Josephson array at offset charge 1/5 on the triangular bilayer: moment bootstrap

On the infinite triangular bilayer (one layer directly above the other), each site has a phase θ and an integer charge n = −i∂/∂θ. A site has 6 in-plane bonds and 1 interlayer bond. With ν = n − 1/5 and θ_ij = θ_i − θ_j,
H = ½ Σ ν_i² − 0.05 Σ_in-plane cos θ_ij − 0.025 Σ_interlayer cos θ_ij.
Bound the ground-state energy per site, e.

Bounds and proved ranges are rounded outwards (lower ends down, upper ends up). Gaps come from the rounded bounds.

A first lower bound is an uncertainty relation. Let C + iS = 0.05 Σ_in-plane exp i(θ − θ_j) + 0.025 exp i(θ − θ_interlayer) around a site, so that C² + S² ≤ 0.105625. For A = ν − i(0.8)S, A†A ≥ 0 reads ν² ≥ 0.8C − 0.64S². A site's energy is at least ½ν² − ½C ≥ 0.32C² − 0.1C − 0.0338, so e ≥ −0.042. Using instead ν² ≥ 0.04 and C ≤ 0.325 gives −0.1425.

Trial states give the upper bounds 0.02 from mean-field theory, which has n = 0; 0.01834 from a product of clusters of 4 sites. A pair gas starts from n = 0 everywhere, with energy 0.02. Exciting a bond to the normalized first-order correction to its two sites costs Δ = 1, with matrix element τ = 0.03536 and 0.01768 on in-plane and interlayer bonds. Let ψ be the square root of a distribution that excites disjoint bonds with weight y² each, y = 0.035 and 0.017. As ψ ≥ 0 and no off-diagonal element of H is positive, other hops can be dropped, and a bond that is excited with probability w adds at most w(Δ − 2τ/y). The monomer–dimer recursion gives w ≥ 0.001208 and 0.0002847. With 3 and 1/2 bonds per site that adds at most −0.00385, so e ≤ 0.01615.

The bootstrap works with the moments of a large periodic lattice's ground state, which stays a ground state when averaged over the space group, complex conjugation and the global phase. Let 1 be a neighbour of site 0 across an in-plane bond and 2 be a neighbour across an interlayer bond, with a prime for another such neighbour, and average over the choices. Products are Weyl-ordered. Then
e = ½⟨ν²⟩ − 0.15⟨cos(θ₀ − θ₁)⟩ − 0.0125⟨cos(θ₀ − θ₂)⟩.
Minimizing this under constraints that the ground state obeys gives a lower bound. For any operators O, the matrix ⟨O†O′⟩ is positive (positivity), and ⟨[H, O]⟩ = 0 (stationarity). As no O can lower the energy, the matrix G(O, O′) = ½⟨O†[H, O′] + O′†[H, O]⟩ is positive too (stability). For example,
⟨[H, ν₀ exp i(θ₀ − θ₁)]⟩ = −0.025 − (1/8)⟨cos(θ₁ − θ₁′)⟩ − 0.0125⟨cos(θ₁ − θ₂)⟩ − ⟨ν₀ν₁ cos(θ₀ − θ₁)⟩ + ⟨ν₀² cos(θ₀ − θ₁)⟩ + 0.025⟨cos(2θ₀ − 2θ₁)⟩ + (1/8)⟨cos(2θ₀ − θ₁ − θ₁′)⟩ + 0.0125⟨cos(2θ₀ − θ₁ − θ₂)⟩ = 0
⟨[H, ν₀ exp i(θ₀ − θ₂)]⟩ = −0.0125 − 0.15⟨cos(θ₁ − θ₂)⟩ − ⟨ν₀ν₂ cos(θ₀ − θ₂)⟩ + ⟨ν₀² cos(θ₀ − θ₂)⟩ + 0.0125⟨cos(2θ₀ − 2θ₂)⟩ + 0.15⟨cos(2θ₀ − θ₁ − θ₂)⟩ = 0
G(exp(iθ), exp(iθ)) = 1/2 + ⟨ν⟩
G(exp(−iθ), exp(−iθ)) = 1/2 − ⟨ν⟩
G(exp i(θ₀ − θ₁), exp i(θ₀ − θ₁)) = 1

The first rung is positivity for the operators 1, ν₀, and ν_j and exp ±iθ_0j for the 7 neighbours j of site 0. Later rungs add stationarity and stability, which grow with the moments in use, and these groups of operators (not counting any that the first rung has):
phases (26 operators): exp iθ within two steps
two-step (78 operators): exp iθ_ik for two-step paths ijk that contain site 0
doubles (14 operators): exp 2iθ_ij on bonds at site 0
kicks (88 operators): exp iθ_i times 1, ν_i, ν_j or exp iθ_ij, and adjoints, on the same bonds
currents (28 operators): ν_i exp ±iθ_ij there
integers: ⟨O†N(N − 1)O′⟩ is positive for phase factors O, as N = n₀ or n₀ + n_j is a whole number
Each dual certificate is checked in interval arithmetic. Its residual is controlled by a priori bounds from ⟨ν²⟩ ≤ 0.37, which holds because e is at most the energy of n = 0.

Each row keeps the earlier constraints. Where there was a choice, the first column shows the gap that each candidate would leave, and the best was taken. Gaps to 0.01615 are relative to the best trial state's gain over the state n = 0, which is 0.02 − 0.01615 = 0.00385.
gap if added | added | moments | largest matrix | e ≥ | gap | seconds (other candidates excluded)
– | first rung | 25 | 23 | −0.02299 | 1017% | 0.02
phases 1017%, two-step 779%, doubles 838%, kicks 598%, currents 600%, integers 552%, stationarity 1017%, stability 1017% | integers | 167 | 23 | −0.00511 | 552% | 0.07
phases 499%, two-step 269%, doubles 444%, kicks 99%, currents 91%, stationarity 450%, stability 552% | currents | 178 | 51 | 0.01265 | 91% | 0.1
phases 90%, two-step 50%, doubles 83%, kicks 88%, stationarity 83%, stability 91% | two-step | 1148 | 129 | 0.01421 | 50% | 3
phases 50%, doubles 49%, kicks 50%, stationarity 42%, stability 50% | stationarity | 1148 | 129 | 0.01453 | 42% | 3
phases 42%, doubles 41%, kicks 42%, stability 42% | doubles | 1213 | 143 | 0.01458 | 41% | 3
phases 41%, kicks 41%, stability 41% | phases | 1213 | 143 | 0.01458 | 41% | 4
kicks 41%, stability 41% | kicks | 1213 | 143 | 0.01458 | 41% | 4
– | stability | 1337 | 143 | 0.01458 | 41% | 5
The last rung has 54 stationarity equations. Its gap is 554% without integers, 78% without currents, 75% without two-step, 49% without stationarity, 42% without doubles and still 41% without any one of phases, kicks or stability.

Some optimal moments of the first and last rungs follow. They are uncertified, and quantities at an optimum use their unrounded values. Extremizing a moment on the last rung, with the energy held below the best trial state's, proves a range for it. A dash marks a first-rung moment that isn't in e, or a range that wasn't calculated.
moment | first rung | last rung | proved range
⟨ν⟩ | – | −0.196 | −0.207 to −0.169
⟨ν²⟩ | 0.044 | 0.062 | 0.046 to 0.086
⟨cos(θ₀ − θ₁)⟩ | 0.28 | 0.10 | 0.04 to 0.17
⟨cos(θ₀ − θ₂)⟩ | 0.298 | 0.066 | –
⟨ν₀ν₁⟩ | – | 0.034 | –
⟨cos(2θ₀ − 2θ₁)⟩ | – | −0.001 | –
The bounds leave open whether the mean charge ⟨n⟩ = ⟨ν⟩ + 1/5 is exactly 0. In all, 0.01458 ≤ e ≤ 0.01615. Fitted to the last rung's moments, the operator A ≈ ν₀ + 0.2 − 0.068i Σ_in-plane sin θ_0j − 0.039i Σ_interlayer sin θ_0j + 0.004i Σ_in-plane sin 2θ_0j − 0.0032i Σ_interlayer sin 2θ_0j has ⟨A†A⟩ = 0.0012 before rounding, against 0.062 for its first term alone, so its square is a nearly tight constraint.

With integers, currents, two-step, stationarity and doubles added, at other Josephson couplings:
factor | e ≥ | trial state's e | ⟨ν⟩
1/4 | 0.019742 | 0.019757 | −0.20007 to −0.19992
1/2 | 0.01890 | 0.01903 | −0.2007 to −0.1990
2 | −0.026 | −0.003 | −0.26 to 0.13
4 | −0.186 | −0.153 | −0.27 to 0.24